Testing a local energy checked on a grid for a quartic single well

(a) A particle on the line has H = −d²/dx² + V with V = x⁴ + x³/2 − 2x (ħ²/2m = 1). E₀ is its lowest energy. Let C be the least value of Hξ/ξ at x = −2, −1, 0, 1 and 2, where ξ > 0 has −ξ′/ξ = x²/2. Prove or refute the claim E₀ ≥ C.
(b) As in (a), with V = 4x⁴ + x³/2 − 2x and −ξ′/ξ = 2x − 1/3.

Bounds are rounded outwards (lower ones down, upper ones up), and in the proof C is rounded towards E₀. Gaps and percentages come from the rounded numbers as printed.

(a) The local energy is x⁴ + x³/2 − 2x + x − x⁴/4 = 3x⁴/4 + x³/2 − x, with the values
  x = −2: 12 − 4 + 2 = 10
  x = −1: 3/4 − 1/2 + 1 = 5/4
  x = 0: 0
  x = 1: 3/4 + 1/2 − 1 = 1/4
  x = 2: 12 + 4 − 2 = 14
so C = 0. But at x = 1/2 it is 3/64 + 1/16 − 1/2 = −25/64, which is lower, so Barta's inequality with ξ does not give C.

For real W(x), integrating ‖ψ′ + Wψ‖² by parts gives H = A†A + U, with A = d/dx + W and U = V + W′ − W². As A†A ≥ 0, E₀ ≥ inf U, and a number lies under U if the difference can be written with no negative term. With W = kx² + bx + a, U = (1 − k²)x⁴ + (1/2 − 2bk)x³ − (2ak + b²)x² + (−2ab + 2k − 2)x + b − a², and inf U is largest near a = −0.528, b = 0.943 and k = 0.610. For W = 2x²/3 + 5x/6 − 1/2,
  W′ = 4x/3 + 5/6 and W² = 4x⁴/9 + 10x³/9 + x²/36 − 5x/6 + 1/4
  U = 5x⁴/9 − 11x³/18 − x²/36 + x/6 + 7/12
  U − 27/50 = 5x⁴/9 − 11x³/18 − x²/36 + x/6 + 13/300 = (5/9)(x² − 11x/20 − 1/4)² + (59/720)(x + 5/59)² + 71/8850 ≥ 0
so E₀ ≥ 27/50 = 0.54. That exceeds C, so the claim is true here.

Upper bound. The mean energy of any trial state is at least E₀. Take ψ = φ = e^(−5(x − 1/3)²/6), so that ψ′/φ = 5/9 − 5x/3. Averaging over the normalized φ², x is Gaussian with mean 1/3 and variance 3/10, so ⟨x⟩ = 1/3, ⟨x²⟩ = 37/90, ⟨x³⟩ = 91/270 and ⟨x⁴⟩ = 3907/8100. Then
  kinetic = ⟨25x²/9 − 50x/27 + 25/81⟩ = 185/162 − 50/81 + 25/81 = 5/6
  potential = ⟨x⁴ + x³/2 − 2x⟩ = 3907/8100 + 91/540 − 2/3 = −32/2025
and E₀ ≤ 5/6 − 32/2025 = 3311/4050 < 0.818.

A more flexible state does better. Take ψ = (1 − 5x/12)φ with φ = e^(−2(x − 3/4)²/3), so that ψ′/φ = 5x²/9 − 7x/4 + 7/12. Averaging over the normalized φ², x is Gaussian with mean 3/4 and variance 3/8, so ⟨x⟩ = 3/4, ⟨x²⟩ = 15/16, ⟨x³⟩ = 81/64, ⟨x⁴⟩ = 513/256, ⟨x⁵⟩ = 3483/1024 and ⟨x⁶⟩ = 25839/4096. Then
  norm = ⟨25x²/144 − 5x/6 + 1⟩ = 125/768 − 5/8 + 1 = 413/768
  kinetic = ⟨25x⁴/81 − 35x³/18 + 1603x²/432 − 49x/24 + 49/144⟩ = 475/768 − 315/128 + 8015/2304 − 49/32 + 49/144 = 57/128
  potential = ⟨25x⁶/144 − 215x⁵/288 + 7x⁴/12 + 11x³/72 + 5x²/3 − 2x⟩ = 71775/65536 − 83205/32768 + 1197/1024 + 99/512 + 25/16 − 3/2 = −1259/65536
and E₀ ≤ (57/128 − 1259/65536)/(413/768) < 0.793.

So 0.540 ≤ E₀ ≤ 0.793, a gap of 14% of the zero-point energy (1.76). Numerically (uncertified) E₀ ≈ 0.7684. On the same scale the lower bound misses it by 13%, and the upper bounds 0.818 and 0.793 by 2.8% and 1.4%. C = 0 lies below the numerical E₀ by 44% of that scale.

(b) The local energy is 4x⁴ + x³/2 − 2x + 2 − (4x² − 4x/3 + 1/9) = 4x⁴ + x³/2 − 4x² − 2x/3 + 17/9, with the values
  x = −2: 64 − 4 − 16 + 4/3 + 17/9 = 425/9
  x = −1: 4 − 1/2 − 4 + 2/3 + 17/9 = 37/18
  x = 0: 17/9
  x = 1: 4 + 1/2 − 4 − 2/3 + 17/9 = 31/18
  x = 2: 64 + 4 − 16 − 4/3 + 17/9 = 473/9
so C = 31/18 > 1.722. But at x = 1/2 it is 1/4 + 1/16 − 1 − 1/3 + 17/9 = 125/144, which is lower, so Barta's inequality with ξ does not give C.

Take ψ = φ = e^(−5(x − 1/4)²/4), so that ψ′/φ = 5/8 − 5x/2. Averaging over the normalized φ², x is Gaussian with mean 1/4 and variance 1/5, so ⟨x⟩ = 1/4, ⟨x²⟩ = 21/80, ⟨x³⟩ = 53/320 and ⟨x⁴⟩ = 1273/6400. Then
  kinetic = ⟨25x²/4 − 25x/8 + 25/64⟩ = 105/64 − 25/32 + 25/64 = 5/4
  potential = ⟨4x⁴ + x³/2 − 2x⟩ = 1273/1600 + 53/640 − 1/2 = 1211/3200
and E₀ ≤ 5/4 + 1211/3200 = 5211/3200 < 1.629. That is less than C, so the claim is false.

A valid lower bound. With W = kx² + bx + a, U = (4 − k²)x⁴ + (1/2 − 2bk)x³ − (2ak + b²)x² + (−2ab + 2k − 2)x + b − a², and inf U is largest near a = −0.366, b = 1.54 and k = 0.654. For W = 2x²/3 + 4x/3 − 1/3,
  W′ = 4x/3 + 4/3 and W² = 4x⁴/9 + 16x³/9 + 4x²/3 − 8x/9 + 1/9
  U = 32x⁴/9 − 23x³/18 − 4x²/3 + 2x/9 + 11/9
  U − 1 = 32x⁴/9 − 23x³/18 − 4x²/3 + 2x/9 + 2/9 = (x + 3/8)²[(284/81)(x − 9/16)² + 4x²/81] + (1/64)(x − 127/72)² + 365/20736 ≥ 0
so E₀ ≥ 1.

So 1.000 ≤ E₀ ≤ 1.629, a gap of 28% of the zero-point energy (2.23). Numerically (uncertified) E₀ ≈ 1.5338. On the same scale the lower bound misses it by 24%, and the upper by 4.3%. C ≈ 1.7222 lies above the numerical E₀ by 8.4% of that scale.